Onsager's lower bound for Ni¹³⁺

Ni¹³⁺ (phosphorus-like nickel) has 15 electrons and a fixed nucleus, with H = Σᵢ(−½∇ᵢ² − 28/rᵢ) + W (continuum, nonrelativistic, atomic units), where W sums 1/rᵢⱼ over 105 pairs. Bound its lowest energy E by replacing W with a one-electron potential.

Bounds are rounded outwards (lower ones down, upper ones up). Gaps and percentages come from the printed numbers.

The Hartree–Fock determinant [Ne] 3s² 3p³ ⁴S° gives E ≤ −1431.4. Its repulsion, 317.0, is a spherical Hartree energy of 367.1 less X = 50.1 for exchange and self-interaction. Dropping W leaves hydrogenic shells with 2, 8 and 5 electrons, so E ≥ −28²(2/2 + 8/8 + 5/18) ≥ −1785.8.

Smear each electron into a unit cloud ∝ exp(−|x − xᵢ|²/s²). By Newton's theorem two clouds repel by at most 1/rᵢⱼ, and the 15 clouds minus any screening charge σ have positive Coulomb energy, a square that we drop. If σ is a sum of Gaussians with charges q and radii a,

W ≥ Σᵢu(rᵢ) − D,  u(r) = Σq erf(r/√(a² + s²))/r − 1/(√(2π)s),  D = ΣΣqq′/√(π(a² + a′²)).

The electrons are now independent, so E is at least the sum of the 15 lowest levels of −½∇² − 28/r + u, less D. One Gaussian, with q = 13.1, a = 0.22 and s = 0.096, makes u = 13.1 erf(r/√0.057616)/r − 1/(0.096√(2π)) and D = 13.1²/(0.22√(2π)) ≤ 311.20. Sturm counts bound the levels from below, per electron: 1s² −335.89, 2s² −54.87, 2p⁶ −51.63, 3s² −21.36, 3p³ −20.03, so E ≥ −1194.11 − 311.20 ≥ −1505.4.

Mean radii run from 0.055 to 0.65, so let each electron take, at each r, the allowed s that makes u largest. Each row refits the parameters (the first four rows start from the later ones), and its gap is measured from −1431.4.

Gaussians in σ | total charge | allowed widths | E ≥ | gap | gap/X | seconds
1 | 13.1 | 0.096 | −1505.4 | 74.0 | 1.48 | 1
3 | 14.9 | 0.091 | −1498.7 | 67.3 | 1.34 | 0.6
3 | 15 | 0.068, 0.19 | −1484.1 | 52.7 | 1.05 | 0.8
3 | 15 | 0.051, 0.097, 0.24 | −1479.2 | 47.8 | 0.954 | 0.7
1 | 12.4 | all | −1487.7 | 56.3 | 1.12 | 0.6
2 | 14.4 | all | −1476.5 | 45.1 | 0.900 | 0.7
3 | 14.9 | all | −1475.0 | 43.6 | 0.870 | 2

Of the first row's gap, more Gaussians alone remove 9.1%, free widths alone 24%, and both 41%.

With the single width 0.091, (q, a) = (1.4, 0.096), (7.1, 0.18), (6.4, 0.52) gives D ≤ 318.58 and, per electron, the lower bounds 1s² −333.04, 2s² −54.93, 2p⁶ −51.36, 3s² −19.98, 3p³ −18.66, so E ≥ −1180.04 − 318.58 ≥ −1498.7.

The last row's (q, a) = (1.9, 0.057), (6.8, 0.18), (6.2, 0.54) gives D ≤ 341.42 (the unrounded sum of self-energies near 25.3, 102, 28.4 and cross terms near 77.2, 24.5, 83.6). At a few radii, with one term for each Gaussian and the smeared electron's self-energy last, adding the terms as rounded:

r | best s | u(r) | screened charge 28 − ru
0.05 | 0.044 | 25.6 + 40.4 + 12.9 − 9.1 = 69.8 | 24.5
0.1 | 0.061 | 17.3 + 36.9 + 12.7 − 6.5 = 60.4 | 22.0
0.2 | 0.096 | 9.4 + 28.4 + 12.2 − 4.2 = 45.8 | 18.8
0.5 | 0.23 | 3.79 + 13.39 + 9.57 − 1.73 = 25.02 | 15.5
1 | 0.46 | 1.90 + 6.77 + 5.91 − 0.87 = 13.71 | 14.3

Its lowest levels, beside those of the bare nucleus:

subshell | electrons | −28²/2n² | level ≥ | running sum
1s | 2 | −392 | −323.20 | −646.40
2s | 2 | −98.0 | −53.41 | −753.22
2p | 6 | −98.0 | −49.44 | −1049.86
3s | 2 | −43.6 | −17.53 | −1084.92
3p | 3 | −43.6 | −16.20 | −1133.52

So E ≥ −1133.52 − 341.42 ≥ −1475.0, and the gap of 43.6 is 3.0% of the upper bound's size and 14% of the repulsion. Deleting each Gaussian in turn, without refitting, costs 25, 111 and 29.

Evaluating each step in the determinant splits the gap (uncertified):

source | first row | last row
smearing | 35.5 | 19.8
square: clouds about their mean | 30.4 | 23.0
square: that mean minus σ | 6.2 | 0.1
the rest: orbital relaxation, mesh and rounding | 1.9 | 0.7

The hole energy, u minus the potential of σ, stands in for exchange. Per electron:

orbital | ⟨r⟩ | s there | exchange | hole energy | ratio
1s | 0.055 | 0.045 | −9.40 | −14.0 | 1.5
2s | 0.25 | 0.12 | −3.31 | −5.78 | 1.7
2p | 0.21 | 0.10 | −3.16 | −6.46 | 2.0
3s | 0.65 | 0.29 | −1.12 | −2.36 | 2.1
3p | 0.64 | 0.29 | −1.17 | −2.43 | 2.1

Summed over the determinant's electrons, hole energies overshoot exchange by 9.2, 25 and 6.3 in shells n = 1, 2 and 3. The gap is 2.8 times the 3p orbital's binding energy, 15.7.